Solvable potentials from below for a well between two plateaus

(a) A particle on the line has H = −d²/dx² + V with V = 36 tanh⁴x + (1/4) tanh²x + 9 tanh x (ħ²/2m = 1). E₀ < E₁ < … are its levels. Bound the first levels from below, each by its own solvable potential, and enclose the spacing E₁ − E₀.
(b) As in (a), with V = 36 tanh⁴x + 9 tanh²x + 9 tanh x.

Bounds are rounded outwards (lower ones down, upper ones up). Percentages and bounds on E₁ − E₀ come from the rounded numbers as printed.

(a) Put t = tanh x ∈ (−1, 1), so that t′ = 1 − t² and V = 36t⁴ + t²/4 + 9t, which tends to 109/4 on the left and 181/4 on the right.

By the min–max principle, V ≥ V₀ + C everywhere puts each level at least C above the matching level of V₀. The best V₀ can differ for each n.

Level n = 0. The Rosen–Morse potential V₀ = 130t²/9 + 80t/9 has levels eₙ = 130/9 − (10/3 − n)² − (1600/81)/(10/3 − n)² while 10/3 − n > 2√10/3, and a continuum from 50/9. Since
  V − V₀ + 22/15 = 36t⁴ − 511t²/36 + t/9 + 22/15 = 36(t² − 1/5)² + (37/180)(t + 10/37)² + 97/8325 ≥ 0
min–max gives E₀ ≥ 14/9 − 22/15 = 4/45.

Level n = 1. The Rosen–Morse potential V₀ = 99t²/4 + 9t has levels eₙ = 99/4 − (9/2 − n)² − (81/4)/(9/2 − n)² while 9/2 − n > 3√2/2, and a continuum from 63/4. Since
  V − V₀ + 17/4 = 36t⁴ − 49t²/2 + 17/4 = 36(t² − 49/144)² + 47/576 ≥ 0
min–max gives E₁ ≥ 1063/98 − 17/4 = 1293/196.

Level n = 2. The Rosen–Morse potential V₀ = 143t²/4 + 33t/4 has levels eₙ = 143/4 − (11/2 − n)² − (1089/64)/(11/2 − n)² while 11/2 − n > √66/4, and a continuum from 55/2. Since
  V − V₀ + 28/3 = 36t⁴ − 71t²/2 + 3t/4 + 28/3 = 36(t² − 1/2)² + (1/2)(t + 3/4)² + 5/96 ≥ 0
min–max gives E₂ ≥ 17335/784 − 28/3 = 30053/2352.

Upper bounds. The eigenvalues of H on any two-dimensional subspace, its Ritz values, lie above E₀ and E₁ in turn. Take φ = e^(−x) sech⁴x and the orthogonal χ = (t + 1/4)φ. Matrix elements are taken as (g, Hh) = ∫(g′h′ + Vgh). Averaging over the normalized φ², (n + 8)⟨tⁿ⁺¹⟩ = n⟨tⁿ⁻¹⟩ − 2⟨tⁿ⟩, so ⟨t⟩ = −1/4, ⟨t²⟩ = 1/6, ⟨t³⟩ = −1/12, ⟨t⁴⟩ = 2/33, ⟨t⁵⟩ = −5/132 and ⟨t⁶⟩ = 25/858. Then
  (φ, Hφ) = ⟨36t⁴ + 65t²/4 + 17t + 1⟩ = 24/11 + 65/24 − 17/4 + 1 = 433/264
  (φ, Hχ) = ⟨36t⁵ + 9t⁴ + 81t³/4 + 353t²/16 + 5t/4 − 3/4⟩ = −15/11 + 6/11 − 27/16 + 353/96 − 5/16 − 3/4 = 115/1056
  (χ, Hχ) = ⟨36t⁶ + 18t⁵ + 55t⁴/2 + 233t³/8 + 65t²/64 − 39t/16 + 9/16⟩ = 150/143 − 15/22 + 5/3 − 233/96 + 65/384 + 39/64 + 9/16 = 52049/54912
  ‖χ‖² = ⟨t² + t/2 + 1/16⟩ = 1/6 − 1/8 + 1/16 = 5/48
The Ritz values solve (E − 433/264)(E − 52049/5720) = 2645/23232, so E₀ ≤ 46073/8580 − √((64001/17160)² + 2645/23232) < 1.63 and E₁ ≤ 46073/8580 + √((64001/17160)² + 2645/23232) < 9.12.

So 0.08 ≤ E₀ ≤ 1.63 and 6.59 ≤ E₁ ≤ 9.12, which gives 4.96 ≤ E₁ − E₀ ≤ 9.04. Numerically (not certified) the levels are 1.523, 8.984 and 15.962, so the lower bounds 0.08, 6.59 and 12.77 miss by 19%, 32% and 43% of the first spacing.

(b) Put t = tanh x ∈ (−1, 1), so that t′ = 1 − t² and V = 36t⁴ + 9t² + 9t, which tends to 36 on the left and 54 on the right.

Level n = 0. The Rosen–Morse potential V₀ = 99t²/4 + 9t has levels eₙ = 99/4 − (9/2 − n)² − (81/4)/(9/2 − n)² while 9/2 − n > 3√2/2, and a continuum from 63/4. Since
  V − V₀ + 7/4 = 36t⁴ − 63t²/4 + 7/4 = 36(t² − 7/32)² + 7/256 ≥ 0
min–max gives E₀ ≥ 7/2 − 7/4 = 7/4.

Level n = 1. The Rosen–Morse potential V₀ = 864t²/25 + 216t/25 has levels eₙ = 864/25 − (27/5 − n)² − (11664/625)/(27/5 − n)² while 27/5 − n > 6√3/5, and a continuum from 648/25. Since
  V − V₀ + 119/25 = 36t⁴ − 639t²/25 + 9t/25 + 119/25 = (t + 3/5)²[36(t − 3/5)² + 99/500] + (81/500)(t + 17/45)² ≥ 0
min–max gives E₁ ≥ 43064/3025 − 119/25 = 5733/605.

Level n = 2. The Rosen–Morse potential V₀ = 42t² + 9t has levels eₙ = 42 − (6 − n)² − (81/4)/(6 − n)² while 6 − n > 3√2/2, and a continuum from 33. Since
  V − V₀ + 38/5 = 36t⁴ − 33t² + 38/5 = 36(t² − 11/24)² + 3/80 ≥ 0
min–max gives E₂ ≥ 1583/64 − 38/5 = 5483/320.

Upper bounds. Take φ = e^(−x) (sech x)^(9/2) and the orthogonal χ = (t + 2/9)φ. Averaging over the normalized φ², (n + 9)⟨tⁿ⁺¹⟩ = n⟨tⁿ⁻¹⟩ − 2⟨tⁿ⟩, so ⟨t⟩ = −2/9, ⟨t²⟩ = 13/90, ⟨t³⟩ = −1/15, ⟨t⁴⟩ = 17/360, ⟨t⁵⟩ = −1/36 and ⟨t⁶⟩ = 1/48. Then
  (φ, Hφ) = ⟨36t⁴ + 117t²/4 + 18t + 1⟩ = 17/10 + 169/40 − 4 + 1 = 117/40
  (φ, Hχ) = ⟨36t⁵ + 8t⁴ + 135t³/4 + 51t²/2 + t/2 − 7/9⟩ = −1 + 17/45 − 9/4 + 221/60 − 1/9 − 7/9 = −7/90
  (χ, Hχ) = ⟨36t⁶ + 16t⁵ + 1477t⁴/36 + 35t³ − t²/9 − 8t/3 + 49/81⟩ = 3/4 − 4/9 + 25109/12960 − 7/3 − 13/810 + 16/27 + 49/81 = 14141/12960
  ‖χ‖² = ⟨t² + 4t/9 + 4/81⟩ = 13/90 − 8/81 + 4/81 = 77/810
The Ritz values solve (E − 117/40)(E − 14141/1232) = 7/110, so E₀ ≤ 88723/12320 − √((52687/12320)² + 7/110) < 3.0 and E₁ ≤ 88723/12320 + √((52687/12320)² + 7/110) < 11.5.

So 1.7 ≤ E₀ ≤ 3.0 and 9.4 ≤ E₁ ≤ 11.5, which gives 6.4 ≤ E₁ − E₀ ≤ 9.8. Numerically (not certified) the levels are 2.84, 11.39 and 19.60, so the lower bounds 1.7, 9.4 and 17.1 miss by 13%, 23% and 29% of the first spacing.